⁸⁷Tc in the g9/2–d5/2 shell model with a Gaussian force

⁸⁷Tc is modelled as three protons and four neutrons outside an inert ⁸⁰Zr core, in the finite basis of the orbits 0g9/2 and 1d5/2 at ε = 0 and 3 MeV. They interact only through the force v exp(−r₁₂²/(0.6 b)²), for oscillator orbitals of length b, with v = −72, −48, −12 and 30 MeV in triplet-even, singlet-even, triplet-odd and singlet-odd states. Bound the ground-state energy E, the lowest of 65,760 levels.

Bounds are rounded outwards (lower ones down, upper ones up). Gaps come from the printed numbers.

Diagonal elements of the interaction V, in MeV:
g9/2–g9/2, J = 0…9: −1.32, −0.73, −0.46, −0.42, −0.24, −0.38, −0.17, −0.50, −0.12, −1.19
g9/2–d5/2, J = 2…7: −0.39, −0.44, −0.09, −0.51, −0.05, −1.13 (T = 0) and −0.59, −0.09, −0.23, −0.04, −0.14, −0.06 (T = 1)
d5/2–d5/2, J = 0…5: −0.95, −0.62, −0.30, −0.48, −0.16, −0.96
Between J = 0 pairs in g9/2, d5/2, V ≈ [−1.32, −0.50; −0.50, −0.95].

Average over all determinants of protons (g9/2)³, neutrons (g9/2)⁴. Pair counts times means of the unrounded V, isospin 0 then 1, are 6.6·(−0.718) + 14.4·(−0.221) for g9/2–g9/2. With Σε = 0, this centroid gives E ≤ −7.92.

H is the sum over 21 pairs of V + (ε₁ + ε₂)/6, whose lowest eigenvalues, with their (J, T), are at least −1.487 (0, 1), −1.189 (9, 0), −0.963 (7, 0) and −0.818 (1, 0). So E ≥ 21·(−1.487) ≥ −31.23. By Sasaki's bound one pair state holds at most (7 − 1)/2 = 3 pairs, so filling the multiplets gives E ≥ 9·(−1.487) + 12·(−1.189) ≥ −27.66.

Minimizing ⟨H⟩ over two-body density matrices that obey necessary conditions gives a lower bound. Coupled to good angular momentum, the matrix has 44 entries, with ⟨T²⟩ ≥ 3/4. D, Q and G require ⟨O†O⟩ ≥ 0 for O = aa, a†a† and a†a, and T1 and T2 require ⟨O†O + OO†⟩ ≥ 0 for a†a†a† and a†a†a, in blocks labelled by the rank and isospin of O. Where a row's optimum clearly violates a block not yet imposed, one is named.
conditions | blocks, largest size | E ≥ | gap | violated eigenvalue | time
D | 16, 3 | −31.23 | 478% | G(1, 0): −1.6 | 10 ms
DQ | 32, 3 | −31.23 | 478% | G(1, 0): −1.6 | 30 ms
DG | 36, 4 | −14.21 | 56% | T2(5/2, 1/2): −0.10 | 40 ms
DQG | 52, 4 | −14.21 | 56% | T2(5/2, 1/2): −0.10 | 80 ms
+T1 | 76, 16 | −14.21 | 56% | T2(5/2, 1/2): −0.10 | 0.2 s
+T2 | 103, 50 | −13.19 | 31% | – | 0.9 s
From above, Hartree–Fock (0.2 s) gives −10.82 and diagonalization (65,760 states, 4 s) gives −11.95. So −13.19 ≤ E ≤ −11.95 MeV, with the lower bound from the +T2 row, whose own certificate isn't printed. Gaps to that upper bound are shares of 4.03 MeV, the trial state's gain below the centroid.

In the trial state, the DQG certificate's squares make up its gap of 2.26 MeV (G 76%, D 24%). Of its 20 G blocks, these matter most. Listed, from unrounded values, are the lowest eigenvalue at the DQ optimum, the MeV lost if the block is dropped, its squares' value in the trial state, and the main transitions in its leading square.
block | eigenvalue | loss | value | transitions
(1, 1) | −0.32 | 0.91 | 0.67 | 56% g9/2→g9/2, 44% d5/2→d5/2
(3, 0) | −1.58 | 0.78 | 0.27 | 48% d5/2→g9/2, 42% g9/2→g9/2, 8% d5/2→d5/2
(1, 0) | −1.58 | 0.59 | 0.11 | 86% g9/2→g9/2, 14% d5/2→d5/2
(5, 0) | −1.58 | 0.42 | 0.23 | 67% d5/2→g9/2, 27% g9/2→g9/2
(7, 0) | −1.58 | 0.23 | 0.24 | 97% g9/2→g9/2
(2, 0) | −0.62 | 0.15 | 0.10 | 92% d5/2→g9/2, 7% g9/2→d5/2
(2, 1) | −0.11 | 0.063 | 0.04 | 91% d5/2→g9/2, 8% d5/2→d5/2
(9, 0) | −1.58 | 0.025 | 0.03 | 100% g9/2→g9/2

The orbits' occupations (uncertified), and the number of pairs in the fullest J = 0 isotriplet, with I the total spin:
optimum | g9/2 | d5/2 | pairs | ⟨I²⟩
DQ | 6.33 | 0.67 | 21.00 | −813.0
DQG | 6.82 | 0.18 | 3.22 | 0.0
+T1 | 6.82 | 0.18 | 3.22 | 0.0
+T2 | 6.82 | 0.18 | 2.58 | 2.9
Hartree–Fock | 7.00 | <0.001 | 0.90 | 40.2
diagonalization | 6.92 | 0.08 | 2.20 | 24.8

With ⟨H⟩ ≤ −11.95 added, the last rung proves that the lowest state has, on average, 6.01 to 7.00 nucleons in g9/2 and 0.00 to 0.99 in d5/2.